Rydberg blockade on an 18-site patch of the maple-leaf lattice, at detuning Δ = 2

18 atoms sit on a triangular grid of spacing 1 (dots are empty):
   .   .   .   .   1
 .   2   3   4   5   6
   7   8   9  10   .
11  12   .  13  14   .
   .   .  15  16   .
 .   .  17   .   .   .
   .   .  18   .   .
A radius of 1.9 blockades 50 pairs. No such pair may be doubly excited. In units of half the Rabi frequency, H = −Σ σˣᵢ − Δk on the allowed configurations, where k counts excited atoms and Δ = 2. Bound the lowest energy E₀.

Bounds, including those on Hψ/ψ, ⟨k⟩ and the cliques' levels, are rounded outwards (lower ones down, upper ones up). Widths come from the printed bounds.

Keeping the blockade only inside the cliques {1,5,6}, {2}, {3,4,9,10}, {7,8,11,12}, {13,14,15,16}, {17,18} enlarges the space, which can only lower the energy. Each clique is then a superatom whose drive grows as √size, with lowest level −(2 + √(4 + 4×4))/2 > −3.237, −(2 + √(4 + 4×3))/2 = −3, −(2 + √(4 + 4×2))/2 > −2.733 and −(2 + √(4 + 4×1))/2 > −2.415, so E₀ ≥ −3×3.237 − 3 − 2.733 − 2.415 = −17.859.

Off-diagonal elements are ≤ 0, so E₀ ≥ min Hψ/ψ for any ψ > 0 (Barta). The N(k) configurations with k excitations leave at most F(k) atoms free to be excited. Take ψ = 1ᵏ. Then Hψ/ψ (last column) is lowest for an excited set that leaves the most free:
k | N | such a set | its free atoms | F | −k − 2k − F ≥
0 | 1 | {} | {1…18} | 18 | −18
1 | 18 | {18} | {1…14,16} | 15 | −18
2 | 103 | {1,18} | {2,3,7…14,16} | 11 | −17
3 | 235 | {2,11,18} | {1,4,5,6,10,13,14,16} | 8 | −17
4 | 209 | {2,4,6,11} | {14…18} | 5 | −17
5 | 66 | {2,4,6,11,14} | {17,18} | 2 | −17
6 | 3 | {2,4,6,11,14,17} | {} | 0 | −18
So this ψ gives E₀ ≥ −18.00. From above, ψ = 1.5ᵏ weights the rows by N×2.25ᵏ ≈ 1, 40.5, 521, 2677, 5356, 3806, 389. The unrounded weights give ⟨k⟩ ≥ 4.057, so E₀ ≤ −(2 + 2/1.5)⟨k⟩ ≤ −13.52.

Now let ψ be any function of k. Barta gives E₀ ≥ −17.14 if every ratio r(k) = ψ(k+1)/ψ(k) has F(k)r(k) ≤ 17.14 − 2k − k/r(k−1). Rounding each down:
  r(0) = 17.14/18 → 0.952
  r(1) = (17.14 − 2 − 1/0.952)/15 → 0.939
  r(2) = (17.14 − 4 − 2/0.939)/11 → 1
  r(3) = (17.14 − 6 − 3/1)/8 → 1.017
  r(4) = (17.14 − 8 − 4/1.017)/5 → 1.041
  r(5) = (17.14 − 10 − 5/1.041)/2 → 1.168
and finally 17.14 − 12 − 6/1.168 ≈ 0.0030 ≥ 0. This is a tridiagonal eigenproblem with squared off-diagonals (k+1)F(k) = 18, 30, 33, 32, 25, 12. Rayleigh's upper bound replaces F(k) by its mean (k+1)N(k+1)/N(k), giving 18, 2²×103/18 ≈ 22.9, 3²×235/103 ≈ 20.5, 4²×209/235 ≈ 14.2, 5²×66/209 ≈ 7.89, 6²×3/66 ≈ 1.64.

Barta's and Rayleigh's bounds, each optimized separately, with parameters counted after symmetry and widths relative to the 3.033 that driving provably gains below −12:
  ψ(k), from the two tridiagonal eigenvalues (6 parameters): [−17.1377, −13.7151], 113%
  a factor per excited atom (18 parameters): [−16.4980, −15.0035], 49%
  × a function of k (23 parameters): [−15.9349, −15.0067], 31%
  × a factor per free atom (39 parameters, 0.3 s): [−15.1487, −15.0318], 3.9%
  × pair factors at distance 2 in the blockade graph (95 parameters, 1 s): [−15.0522, −15.0328], 0.64%
  eigenvector (all 635 configurations): [−15.0331, −15.0330]

Elsewhere ψ(k) gives [−3.85, −3.46] at Δ = −4, [−9.90, −7.79] at Δ = 0 and [−120.61, −120.08] at Δ = 20. For large Δ the ends approach −6Δ − 12/Δ and −6Δ − 1.64/Δ.